A donor in a square quantum well in a strong magnetic field

A unit charge sits at the origin, and the electron is kept to 0 < z < 0.5 by hard walls, with no image forces. In effective atomic units the nonrelativistic electron has H = ½(p + A)² − 100 − 1/r, with A = 100(−y, x, 0), so B = 200, and the lowest Landau level is at 0. In the 3D continuum, enclose E, the lowest level with L_z = −3.

Bounds, including those on constants and percentages, are rounded outwards (lower ones down, upper ones up), as are the least and greatest depths. Gaps and percentages come from the printed numbers.

Since 1/r ≤ 1/z, one-dimensional hydrogen gives E ≥ −1/2. Binding is measured from the empty well's lowest level, 2π² ≈ 19.739209.

The Landau level n costs 200n. Let Vₙ(z) be the attraction's element between levels 0 and n. A unit charge at the origin has V₀ = 10·[(15 − 18ζ² + 12ζ⁴ − 8ζ⁶)g + 30ζ − 16ζ³ + 8ζ⁵]/48, with ζ = 10·|z| and g = √π exp(ζ²) erfc ζ. That peaks at (5/16)√(100π) ≤ 5.54, where (Vₙ/V₀)² = 1/16, 9/640 and 5/1024 for n = 1, 2, 3, and falls as 1/|z| − 0.02/|z|³. On n ≥ 1, a computed matrix norm gives 1/r ≤ 0.43n√B, so the attraction and E use at most 0.43/√200 + 19.740/200 ≤ 0.13 of those levels' cost. Completing the square on them puts E between the lowest levels of the 1D wells V₀ and
  W = V₀ + Y/0.87,  Y = Σ Vₙχₙ over all n ≥ 1.
Freezing z gives χₙ = Vₙ/(200n), and Schur's test allows the smoothed χₙ = (200n + ½p_z²)⁻¹Vₙ, taken on the whole line. The table's Y is summed from unrounded Vₙ.
z | axial attraction | V₀ | V₁ | V₂ | frozen Y | smoothed Y
0 | ∞ | 5.54 | 1.38 | 0.66 | 0.011 | 0.0095
0.05 | 20.0 | 5.29 | 1.21 | 0.53 | 0.0082 | 0.0074
0.1 | 10.0 | 4.74 | 0.885 | 0.32 | 0.0042 | 0.0042
0.2 | 5.00 | 3.61 | 0.412 | 0.096 | 8.7e-4 | 9.8e-4
0.4 | 2.50 | 2.24 | 0.106 | 0.011 | 5.6e-5 | 6.4e-5

The nodes of u″ = −q²u, q² = 2(depth + ε), count the levels below ε. Take ε = 16.32 with the frozen W's greatest depth in each step, and ε = 16.57 with V₀'s least. Start from u(0) = 0, and carry q and u′/u unrounded.
z | greatest | q | final u′/u | least | q | final u′/u
0 to 0.08 | 5.56 | 6.62 | 11.3 | 4.97 | 6.56 | 11.3
0.08 to 0.11 | 4.99 | 6.53 | 7.45 | 4.61 | 6.51 | 7.47
0.11 to 0.13 | 4.63 | 6.47 | 5.75 | 4.37 | 6.47 | 5.76
0.13 to 0.16 | 4.39 | 6.44 | 3.82 | 4.03 | 6.42 | 3.84
0.16 to 0.18 | 4.05 | 6.38 | 2.79 | 3.81 | 6.38 | 2.80
0.18 to 0.2 | 3.83 | 6.35 | 1.87 | 3.6 | 6.35 | 1.89
0.2 to 0.22 | 3.62 | 6.32 | 1.03 | 3.42 | 6.32 | 1.04
0.22 to 0.23 | 3.43 | 6.28 | 0.631 | 3.33 | 6.31 | 0.637
0.23 to 0.26 | 3.34 | 6.27 | −0.552 | 3.08 | 6.27 | −0.546
0.26 to 0.28 | 3.1 | 6.23 | −1.35 | 2.93 | 6.24 | −1.34
0.28 to 0.3 | 2.94 | 6.21 | −2.18 | 2.79 | 6.22 | −2.18
0.3 to 0.33 | 2.8 | 6.18 | −3.58 | 2.6 | 6.19 | −3.58
0.33 to 0.36 | 2.61 | 6.15 | −5.30 | 2.43 | 6.16 | −5.31
0.36 to 0.4 | 2.45 | 6.13 | −8.73 | 2.24 | 6.13 | −8.75
0.4 to 0.5 | 2.25 | 6.09 | −22600 | 1.86 | 6.07 | 16800 (after a node)
With 0 and 1 nodes, 16.32 ≤ E ≤ 16.57.

With fine steps, and χ₁ to χ_N smoothed and used in the trial f(z)(|0⟩ + Σχₙ|n⟩):
N | lower | upper | gap/binding | seconds
0 | 16.4443 | 16.4458 | 0.046% | 0.07
1 | 16.44432 | 16.44498 | 0.020% | 0.07
3 | 16.44432 | 16.44493 | 0.019% | 0.07
10 | 16.44432 | 16.44493 | 0.019% | 0.07
Relative gaps use the electron's binding energy at the best upper bound, 3.294279. The adiabatic approximation, which keeps V₀ alone, has its level between 16.44556 and 16.44572. So the fine steps account for a gap of at most 0.0049%, and that approximation misses between 0.019% and 0.043% of the binding. The binding energy is overstated 6.1 times by 1/r ≤ 1/z.

The adiabatic state has ⟨V₀⟩ ≈ 3.30, ⟨z⟩ ≈ 0.25 and √⟨z²⟩ ≈ 0.264 (uncertified), and rms distance from the axis √(8/200) ≈ 0.200.

Varying B:
B | lower | upper
200 | 16.44432 | 16.44493
600 | 15.74111 | 15.74145
1400 | 15.35473 | 15.35507
3000 | 15.11847 | 15.11883
6000 | 14.97649 | 14.97687